Ranking eight arrangements of He₃H⁵⁺ at R = 1.25 bohr

Two electrons (three for doublets and quartets) move in the continuum around fixed charges Z = 2, 2, 2 and 1. In atomic units Ĥ is the sum of h = −∇²/2 − ΣZ/r for each electron and the Coulomb energies among the electrons and among the centres. With R = 1.25, the shapes are:
(a) He(1), He(2), H and He(3) lie on a line in that order, with spacing R (C∞v)
(b) He(1), He(2), He(3) and H lie on a line in that order, with spacing R (C∞v)
(c) He(1), He(2), H and He(3) lie on a line in that order, with spacings R, 2R/3 and R (C∞v)
(d) He(1), He(2), He(3) and H lie on a line in that order, with spacings R, 2R/3 and R (C∞v)
(e) He(1), He(2), H and He(3) lie on a line in that order, with spacings R, 3R/2 and R (C∞v)
(f) He(1), He(2), He(3) and H lie on a line in that order, with spacings R, 3R/2 and R (C∞v)
(g) He(1), He(2), H and He(3) lie on a line in that order, with spacings R, 2R and R (C∞v)
(h) He(1), He(2), He(3) and H lie on a line in that order, with spacings R, 2R and R (C∞v)
How are their lowest singlets, triplets, doublets and quartets ordered?

Bounds are rounded outwards (lower ones down, upper ones up). Widths come from the printed bounds.

Each shape's own Coulomb energy, and certified bounds on its lowest one-electron levels, are:

shape | centres' energy | lower bounds on the levels of h
(a) | 2·2/1.25 + 4/1.25 + 2/2.5 + 4/2.5 + 4/3.75 ≈ 9.867 | 1σ −5.318, 2σ −4.380, 3σ −3.982
(b) | 2/1.25 + 2·4/1.25 + 2/2.5 + 4/2.5 + 2/3.75 ≈ 10.933 | 1σ −5.789, 2σ −4.874, 3σ −3.972
(c) | 2/0.8333 + 2/1.25 + 4/1.25 + 2/2.0833 + 4/2.0833 + 4/3.3333 ≈ 11.280 | 1σ −5.795, 2σ −4.641, 3σ −4.160
(d) | 4/0.8333 + 2/1.25 + 4/1.25 + 2/2.0833 + 4/2.0833 + 2/3.3333 ≈ 13.080 | 1σ −6.677, 2σ −5.036, 3σ −3.965
(e) | 2/1.25 + 4/1.25 + 2/1.875 + 2/3.125 + 4/3.125 + 4/4.375 ≈ 8.701 | 1σ −4.974, 2σ −4.052, 3σ −3.768
(f) | 2/1.25 + 4/1.25 + 4/1.875 + 2/3.125 + 4/3.125 + 2/4.375 ≈ 9.310 | 1σ −5.152, 2σ −4.490, 3σ −3.840
(g) | 2/1.25 + 4/1.25 + 2/2.5 + 2/3.75 + 4/3.75 + 4/5 = 8 | 1σ −4.783, 2σ −3.836, 3σ −3.589
(h) | 2/1.25 + 4/1.25 + 4/2.5 + 2/3.75 + 4/3.75 + 2/5 = 8.4 | 1σ −4.888, 2σ −4.140, 3σ −3.677

The electrons' repulsion is positive, so filling those levels gives a lower bound, called bare. Bazley's bound restores part of the repulsion, by the Cauchy–Schwarz inequality 1/r₁₂ ≥ (Q r₁₂ Q)⁻¹ on a set Q of orbital pairs. Correlated Gaussians give the upper bound. If that lies below Bazley's bound ρ on the next level of the same symmetry (or a later one, if several are treated together), their residual, weighted by the inverse kinetic energy, gives a third lower bound (Temple and Lehmann). The lowest singlet has no node and so is totally symmetric, while for other spins the lower bounds are taken over every symmetry and Gaussians are tried in the likeliest. The leading configurations' weights are uncertified. Energies below include the centres' own, unrounded. Each enclosure's width is divided by the difference between the table's highest and lowest upper bounds, and braces group overlapping enclosures.

singlet | lowest found | bare | Bazley | best enclosure | width
(a) | ¹Σ⁺ (1σ)² 89% | −0.770 | 0.223 | [0.278628, 0.279286] | 0.044%
(b) | ¹Σ⁺ (1σ)² 94% | −0.645 | 0.334 | [0.383753, 0.383984] | 0.015%
(c) | ¹Σ⁺ (1σ)² 93% | −0.310 | 0.766 | [0.830282, 0.830650] | 0.024%
(d) | ¹Σ⁺ (1σ)² 96% | −0.274 | 0.942 | [1.0189562, 1.0190559] | 0.0066%
(e) | ¹Σ⁺ (1σ)² 89% | −1.248 | −0.249 | [−0.17397, −0.17288] | 0.072%
(f) | ¹Σ⁺ (1σ)² 70% | −0.994 | −0.086 | [−0.044993, −0.044196] | 0.053%
(g) | ¹Σ⁺ (1σ)² 95% | −1.566 | −0.548 | [−0.488614, −0.487755] | 0.057%
(h) | ¹Σ⁺ (1σ)² 56% | −1.376 | −0.382 | [−0.34785, −0.34448] | 0.22%

So (g) < (h) < (e) < (f) < (a) < (b) < (c) < (d), with (g) the lowest of these by at least 0.139905. Of 28 comparisons with the upper bounds, the bare bounds settle 4, Bazley's 28 and the best 28. Without the centres' energy the order is (d) < (b) < (c) < (a) < (f) < (e) < (h) < (g).

triplet | lowest found | bare | Bazley | best enclosure | width
(a) | ³Σ⁺ 1σ 2σ 94% | 0.168 | 0.627 | [0.634639, 0.635066] | 0.018%
(b) | ³Σ⁺ 1σ 2σ 98% | 0.270 | 0.873 | [0.888362, 0.888555] | 0.0080%
(c) | ³Σ⁺ 1σ 2σ 96% | 0.844 | 1.414 | [1.429989, 1.430532] | 0.022%
(d) | ³Σ⁺ 1σ 2σ 98% | 1.367 | 2.054 | [2.070147, 2.070355] | 0.0086%
(e) | ³Σ⁺ 1σ 2σ 96% | −0.326 | 0.002 | [0.017709, 0.017980] | 0.011%
(f) | ³Σ⁺ 1σ 2σ 98% | −0.332 | 0.119 | [0.125553, 0.125716] | 0.0067%
(g) | ³Σ⁺ 1σ 2σ 99% | −0.619 | −0.362 | [−0.354529, −0.354384] | 0.0060%
(h) | ³Σ⁺ 1σ 2σ 99% | −0.628 | −0.288 | [−0.282173, −0.282023] | 0.0062%

So (g) < (h) < (e) < (f) < (a) < (b) < (c) < (d), with (g) the lowest of these by at least 0.072211. Of 28 comparisons with the upper bounds, the bare bounds settle 21, Bazley's 28 and the best 28. Without the centres' energy the order is (d) < (b) < (c) < (a) < (f) < (e) < (h) < (g).

doublet | lowest found | bare | Bazley | best enclosure | width
(b) | ²Σ⁺ | −5.519 | −3.163 | [−3.1314, −3.0768] | 5.8%
(c) | ²Σ⁺ | −4.951 | −2.708 | [−2.6916, −2.6260] | 7.0%
(e) | ²Σ⁺ | −5.300 | −3.653 | [−3.5760, −3.5595] | 1.8%

No doublet was sought for (a), (d), (f), (g) or (h). For the others (e) < (b) < (c), with (e) the lowest of these by at least 0.4281. Of 3 comparisons with the upper bounds, the bare bounds settle 0, Bazley's 3 and the best 3. Without the centres' energy the order is (b) < (c) < (e).

quartet | lowest found | bare | Bazley | best enclosure | width
(b) | ⁴Σ⁺ | −3.702 | −1.921 | [−1.8917, −1.8799] | 1.1%
(c) | ⁴Σ⁺ | −3.316 | −1.721 | [−1.69070, −1.68477] | 0.55%
(e) | ⁴Σ⁺ | −4.094 | −2.813 | [−2.76749, −2.75850] | 0.84%

No quartet was sought for (a), (d), (f), (g) or (h). For the others (e) < (b) < (c), with (e) the lowest of these by at least 0.86680. Of 3 comparisons with the upper bounds, the bare bounds settle 0, Bazley's 3 and the best 3. Without the centres' energy the order is (c) < (b) < (e).